The transverse-field Ising model on a 7-site fragment of the kagome lattice, at Γ = 0.5

With Pauli matrices on 7 sites, H = C − Γ Σ Xᵢ and C = Σ J ZᵢZⱼ over 8 bonds:
J = 1 on 1–2, 1–5, 2–3, 2–5, 3–4, 3–6, 4–6, 5–7
Bound the lowest energy E₀.

Bounds are rounded outwards (lower ones down, upper ones up), and the values g(b) are rounded down before they are summed. Errors come from the printed bounds.

C is least, −4, in 18 configurations, such as {3,5} down, which frustrates 1–2, 4–6. So −4 − 7×0.5 = −7.5 ≤ E₀ ≤ −4. Give each site half of its bonds' energy, of size at most ½Σ|J|. Xᵢ anticommutes with that, so E₀ ≥ −√(0.5² + 0.5²) − 3×√(0.5² + 1²) − 3×√(0.5² + 1.5²) ≥ −8.805. That ignores frustration. Sharing out only 0.25C, and bounding the rest by C's minimum, E₀ ≥ −0.75×4 − √(0.5² + 0.125²) − 3×√(0.5² + 0.25²) − 3×√(0.5² + 0.375²) ≥ −7.068.

No off-diagonal element is positive, so E₀ ≥ min Hψ/ψ over configurations, for any ψ > 0 (Barta). Take ψ = r^(C/2) with r = 0.56. If flipping site i raises C by 2bᵢ, then Hψ/ψ = Σ g(bᵢ) with g(b) = −b/2 − 0.5×0.56ᵇ, which is at least −1.588 at b = 3, −1.157 at 2, −0.78 at 1, −0.5 at 0, −0.393 at −1, −0.595 at −2, −1.348 at −3. The worst configuration at each value of C:
C | configurations | down spins of the worst | Hψ/ψ
−4 | 18 | {3,5} | 2g(3) + 2g(1) + 3g(0) ≥ −6.236
−2 | 36 | {2,4,6} | 2g(3) + 3g(0) + 2g(−1) ≥ −5.462
0 | 30 | {3,4,5,6} | g(3) + 2g(1) + g(0) + g(−1) + 2g(−2) ≥ −5.231
2 | 24 | {5} | g(3) + g(1) + g(0) + g(−1) + 2g(−2) + g(−3) ≥ −5.799
4 | 14 | {4} | g(2) + g(0) + 2g(−1) + g(−2) + 2g(−3) ≥ −5.734
6 | 4 | {1…6} | g(1) + g(−1) + 3g(−2) + 2g(−3) ≥ −5.654
8 | 2 | {} | g(−1) + 3g(−2) + 3g(−3) ≥ −6.222
So Barta's bound is E₀ ≥ −6.236.

The eigenvector certifies −5.75471 ≤ E₀ ≤ −5.75470. It has mean X ≈ 0.66, and weight ≈ 0.78 on the 18 minima of C. Optimized Barta and Rayleigh bounds, with sizes counted after symmetry, and errors from that upper end relative to the 1.7547 that it gains below −4:
  log ψ ∝ C (1 parameter): −6.236 (27%) and −5.670 (4.8%)
  a weight per bond (7 parameters): −5.954 (11%) and −5.709 (2.6%)
  + ZᵢZⱼ at distance 2 (12 parameters): −5.855 (5.7%) and −5.7476 (0.40%)
  + all ZᵢZⱼ (16 parameters): −5.825 (4.0%) and −5.7509 (0.22%)
  + any function of each bᵢ (19 parameters): −5.783 (1.6%) and −5.7531 (0.091%)
Minimizing ⟨H⟩ subject only to ⟨O†O⟩ ≥ 0 needs no enumeration. It gives −6.124 (21%; 54 moments) with O spanned by 1 and single Paulis, −5.989 (13%; 96 moments) with bond ZZ too and −5.7577 (0.17%; 420 moments, 0.2 s) with all bond strings.

The two simple lower bounds at other fields, each retuned, with wC shared out among the sites and the rest bounded by C's minimum:
Γ | w | anticommutation ≥ | r | Barta ≥ | E₀ ≤
0.25 | 0.1 | −5.54 | 0.45 | −5.03 | −4.73
1 | 0.45 | −10.14 | 0.688 | −9.03 | −8.45
3 | 1 | −22.60 | 0.8584 | −21.95 | −21.59
10 | 1 | −70.50 | 0.9523 | −70.32 | −70.19